Seven strictly correlated electrons in a row of four model atoms

On a continuous line, the density ρ is a sum of normalized peaks, with weights 2 for exp(−2|x|), 1 for exp(−|x − 5|), 3 for exp(−2|x − 11|) and 1 for exp(−2|x − 17|). Pairs at distance d repel with w = 1/(d + 1). V is the least mean repulsion of any plan, a joint distribution of the seven positions with density ρ.

Bounds on the repulsion are rounded outwards (lower ones down, upper ones up). Gaps come from the printed numbers.

Let N(x) be the mean number to the left of x. For falling, convex w, Seidl's plan is optimal (Colombo, De Pascale and Di Marino): draw t uniformly from (0, 1), and put the electrons where N(x) = t, t + 1, t + 2, t + 3, t + 4, t + 5 and t + 6. It keeps the count in every interval as steady as whole numbers allow. Here the electrons' territories meet at x = 0.00, 1.90, 8.63, 10.80, 11.20 and 14.28.

To bound its energy, cut t into K equal slices. Since w is convex, a pair's mean repulsion in a slice is at least w at its mean distance (Jensen), and at most the chord of w there, drawn across all distances that the positions' ranges allow (w at the least, if they are unbounded). For K = 5, with the chords from unrounded positions:
t | ranges of the positions | mean positions | repulsion ≥ | ≤
0 to 0.2 | −∞ to −0.81, 0.00 to 0.11, 1.90 to 4.09, 8.63 to 10.00, 10.80 to 10.89, 11.20 to 11.31, 14.28 to 16.54 | −1.3122, 0.0517, 3.2515, 9.5747, 10.8449, 11.2570, 16.0527 | 3.874 | 4.239
0.2 to 0.4 | −0.81 to −0.46, 0.11 to 0.25, 4.09 to 4.78, 10.00 to 10.34, 10.89 to 10.97, 11.31 to 11.46, 16.54 to 16.89 | −0.615, 0.177, 4.471, 10.191, 10.928, 11.383, 16.735 | 4.162 | 4.196
0.4 to 0.6 | −0.46 to −0.26, 0.25 to 0.45, 4.78 to 5.22, 10.34 to 10.54, 10.97 to 11.03, 11.46 to 11.66, 16.89 to 17.11 | −0.352, 0.345, 5.000, 10.450, 11.000, 11.553, 17.000 | 4.237 | 4.262
0.6 to 0.8 | −0.26 to −0.11, 0.45 to 0.79, 5.22 to 5.92, 10.54 to 10.69, 11.03 to 11.11, 11.66 to 12.01, 17.11 to 17.46 | −0.182, 0.601, 5.530, 10.619, 11.072, 11.815, 17.265 | 4.167 | 4.200
0.8 to 1 | −0.11 to 0.00, 0.79 to 1.90, 5.92 to 8.63, 10.69 to 10.80, 11.11 to 11.20, 12.01 to 14.28, 17.46 to ∞ | −0.055, 1.173, 6.817, 10.744, 11.156, 12.499, 17.958 | 3.867 | 4.196

Averaging over the slices, with the last upper bound standing for V in gap/V:
K | V ≥ | V ≤ | gap/V | time
1 | 3.99 | 7.29 | 81% | 0.03 s
2 | 4.02 | 4.69 | 16% | 0.03 s
5 | 4.0614 | 4.2186 | 3.9% | 0.08 s
20 | 4.0757 | 4.0938 | 0.44% | 0.3 s
100 | 4.07763 | 4.07923 | 0.039% | 1 s
500 | 4.077775 | 4.077958 | 0.0045% | 7 s

The dual certificate is the Kantorovich potential u, whose slope at x is the leftward force from the other electrons when one is at x. With u(−∞) = 0, uncertified and from unrounded positions:
x | ρ | N(x) | the others | u′ | u
−1.5 | 0.10 | 0.051 | 0.0, 2.8, 9.4, 10.8, 11.2, 15.9 | 0.21 | 0.92
0 | 2.0 | 1.003 | −2.9, 1.9, 8.7, 10.8, 11.2, 14.6 | 0.08 | 1.38
1.5 | 0.11 | 1.965 | 0.0, 7.6, 10.8, 11.2, 12.9, 18.3 | −0.11 | 1.08
3 | 0.073 | 2.065 | −1.4, 0.0, 9.5, 10.8, 11.2, 16.0 | −0.05 | 0.95
4.5 | 0.30 | 2.303 | −0.6, 0.2, 10.2, 10.9, 11.4, 16.7 | −4×10⁻⁵ | 0.92
6 | 0.18 | 2.816 | −0.1, 0.8, 10.7, 11.1, 12.1, 17.5 | 0.04 | 0.95
7.5 | 0.044 | 2.960 | 0.0, 1.5, 10.8, 11.2, 12.8, 18.3 | 0.10 | 1.04
9 | 0.064 | 3.018 | −2.0, 0.0, 2.2, 10.8, 11.2, 15.4 | 0.21 | 1.27
10.5 | 1.1 | 3.550 | −0.3, 0.4, 5.1, 11.0, 11.6, 17.1 | 0.64 | 1.85
12 | 0.41 | 5.797 | −0.1, 0.8, 5.9, 10.7, 11.1, 17.4 | −0.47 | 1.55
13.5 | 0.021 | 5.990 | 0.0, 1.8, 8.4, 10.8, 11.2, 19.0 | −0.18 | 1.11
15 | 0.019 | 6.009 | −2.4, 0.0, 2.0, 8.8, 10.8, 11.2 | −0.11 | 0.90
16.5 | 0.37 | 6.184 | −0.9, 0.1, 4.0, 10.0, 10.9, 11.3 | −0.08 | 0.76
18 | 0.14 | 6.932 | 0.0, 1.3, 7.0, 10.8, 11.2, 12.6 | −0.07 | 0.65

Moving the peaks, with their shapes fixed (K = 200):
centres | V ≥ | V ≤
0, 2.5, 5.5, 8.5 | 5.62731 | 5.62818
0, 3.75, 8.25, 12.75 | 4.63597 | 4.63664
0, 7.5, 16.5, 25.5 | 3.48147 | 3.48224
0, 10, 22, 34 | 3.16956 | 3.17056